Ground-state bootstrap of a Kerr oscillator with one-, three- and four-photon driving

A bosonic mode a has, with no cut-off on the number of quanta,
  H = 0.25a†³a³ − a†²a² − 3a†a + 3(a† + a) + 0.5(a†³ + a³) + 0.1(a†⁴ + a⁴).
Bound its lowest eigenvalue E₀ on both sides.

Bounds, including derived ones, are rounded outwards (lower ones down, upper ones up). Widths and growth factors come from the printed numbers, and keep two significant digits.

Means are taken in a ground state, averaged over complex conjugation, so they are real. The equation of motion is
  [a, H] = 0.75a†²a³ + 0.4a†³ − 2a†a² + 1.5a†² − 3a + 3
For y(m, n) = ⟨a†ᵐaⁿ⟩, stationarity is the recursion
  0.75(m − n) y(m + 2, n + 2) − 0.4n y(m + 3, n − 1) + 0.25(m − n)(3m + 3n − 11) y(m + 1, n + 1) + 0.4m y(m − 1, n + 3) − 1.5n y(m + 2, n − 1) + 1.5m y(m − 1, n + 2) − 0.6n(n − 1) y(m + 2, n − 2) + 0.25(m − n)(m² + mn + n² − 7m − 7n − 6) y(m, n) + 0.6m(m − 1) y(m − 2, n + 2) − 1.5n(n − 1) y(m + 1, n − 2) − 3n y(m, n − 1) + 3m y(m − 1, n) + 1.5m(m − 1) y(m − 2, n + 1) − 0.4n(n − 2)(n − 1) y(m + 1, n − 3) + 0.4m(m − 2)(m − 1) y(m − 3, n + 1) − 0.5n(n − 2)(n − 1) y(m, n − 3) + 0.5m(m − 2)(m − 1) y(m − 3, n) − 0.1n(n − 3)(n − 2)(n − 1) y(m, n − 4) + 0.1m(m − 3)(m − 2)(m − 1) y(m − 4, n) = 0
Some of its first cases, as ⟨[O, H]⟩ = 0, are
  O = a: 0.75⟨a†²a³⟩ + 0.4⟨a³⟩ − 2⟨a†a²⟩ + 1.5⟨a²⟩ − 3⟨a⟩ + 3 = 0
  O = a²: 1.5⟨a†²a⁴⟩ − 1.7⟨a†a³⟩ + 3⟨a†a²⟩ − 6.8⟨a²⟩ + 9⟨a⟩ = 0
  O = a†a²: 0.75⟨a†³a⁴⟩ − 0.4⟨a⁵⟩ + 0.8⟨a†a⁴⟩ − 0.5⟨a†²a³⟩ − 1.5⟨a⁴⟩ + 3⟨a†a³⟩ + 1.2⟨a³⟩ − 5⟨a†a²⟩ + 6⟨a†a⟩ = 0
  O = a³: 2.25⟨a†²a⁵⟩ − 1.5⟨a†a⁴⟩ + 1.2⟨a†²a³⟩ + 4.5⟨a†²a²⟩ − 13.5⟨a³⟩ + 3.6⟨a†a²⟩ + 9⟨a²⟩ + 9⟨a†a⟩ + 2.4⟨a⟩ + 3 = 0
No operator lowers the ground energy, so ⟨O†[H, O]⟩ ≥ 0:
  O = a: −0.75⟨a†³a³⟩ − 0.4⟨a⁴⟩ + 2⟨a†²a²⟩ − 1.5⟨a³⟩ + 3⟨a†a⟩ − 3⟨a⟩ ≥ 0
  O = a†: 0.75⟨a†³a³⟩ + 0.4⟨a⁴⟩ + 0.25⟨a†²a²⟩ + 1.5⟨a³⟩ − 7⟨a†a⟩ + 3⟨a⟩ − 3 ≥ 0
  O = a†a: −1.6⟨a⁴⟩ − 4.5⟨a³⟩ − 3⟨a⟩ ≥ 0
  O = a²: −1.5⟨a†⁴a⁴⟩ − 0.8⟨a†a⁵⟩ + 2.5⟨a†³a³⟩ − 3⟨a†a⁴⟩ − 1.2⟨a⁴⟩ + 8⟨a†²a²⟩ − 3⟨a³⟩ − 6⟨a†a²⟩ ≥ 0
  O = a†²: 1.5⟨a†⁴a⁴⟩ + 0.8⟨a†a⁵⟩ + 9.5⟨a†³a³⟩ + 3⟨a†a⁴⟩ + 2.8⟨a⁴⟩ − 5⟨a†²a²⟩ + 9⟨a³⟩ + 6⟨a†a²⟩ − 47⟨a†a⟩ + 12⟨a⟩ − 16 ≥ 0

For a short certificate, H equals −37.2 + v†Gv, where the positive pivots of G's Gaussian elimination show that it is a sum of squares:
  v = (a³, a†a², a†a, a, a†, 1), G = [0.029, 0, 0, 0.023, 0.1, 0.5; 0, 0.221, 0, −0.936, −0.023, 0.294; 0, 0, 0.651, −0.498, 0.204, −4.23; 0.023, −0.936, −0.498, 4.391, 0.023, 2.43; 0.1, −0.023, 0.204, 0.023, 0.418, 0.366; 0.5, 0.294, −4.23, 2.43, 0.366, 36.782], pivots ≈ 0.029, 0.22, 0.65, 0.028, 0.0067, 0.21
So E₀ ≥ −37.2.

By themselves, squares O†O with O above degree 3 add nothing, since their leading terms can't cancel. They count in the rows that impose both ⟨O†O⟩ ≥ 0 and ⟨O†[H, O]⟩ ≥ 0. The table has the least and greatest ⟨H⟩ that the constraints allow, for all O up to a degree, from exactly checked semidefinite duals. The width between them is relative to 5.41, the best upper bound's gain over the best coherent state, whose energy is about −29.208.

constraints | free moments | lower | upper | width | seconds
squares only | 15 | −34.682 | none | — | 0.02
both, degree 3 | 19 | −34.673 | −7.01 | 5.1 | 0.06
both, degree 4 | 24 | −34.62156 | −16.25 | 3.4 | 0.1
both, degree 5 | 29 | −34.620725 | −34.02 | 0.11 | 0.2
both, degree 6 | 34 | −34.6207180 | −34.6134 | 0.0014 | 0.7
both, degree 7 | 39 | −34.62071010 | −34.62071007 | 5.5×10⁻⁹ | 1

A trial state with 70 oscillator states gives E₀ ≤ −34.62071009. With constraints left out at degree 6, each bound's distance from the opposite end of the best interval, [−34.62071010, −34.62071009], grows by the factor in brackets:

restriction | lower | upper
O above degree 3 only annihilates | −34.6240 (×420) | −9.88 (×3400)
O above degree 3 has at most one creation operator | −34.62112 (×52) | −18.10 (×2300)
⟨O†[H, O]⟩ ≥ 0 only to degree 5, stationarity kept | −34.6207198 (×1.2) | −34.575 (×6.3)
⟨O†O⟩ only to degree 5 | −34.620722 (×1.5) | −34.564 (×7.8)

With ⟨H⟩ at most the trial state's energy, the constraints bound other means, beside uncertified values.

mean of | certified at degree 6 | an optimum with squares only
a†a | [5.32377, 5.32379] | 5.34
a†²a² | [24.55469, 24.55483] | 24.66
a† + a | [−4.42183, −4.42179] | −4.36
a†² + a² | [8.40198, 8.40205] | 8.28

The best coherent state, rounded to a = −2.1, gives E₀ ≤ −29.207. On the Fock states |3⟩, |4⟩, |5⟩, |6⟩, |7⟩,
  H = [−13.5, 6, 0, √30, 0.2√210; 6, −18, 3√5, 0, 0.5√210; 0, 3√5, −20, 3√6, 0; √30, 0, 3√6, −18, 3√7; 0.2√210, 0.5√210, 0, 3√7, −10.5],
and the vector (0.46, −0.9, 1, −0.95, 0.57) gives E₀ ≤ −33.0. The ratio ⟨a†²a²⟩/⟨a†a⟩² is in [0.8663, 0.8664], so the number distribution is narrower than Poisson's. The variance of a + a† is in [0.4969, 0.4975], below the vacuum's 1.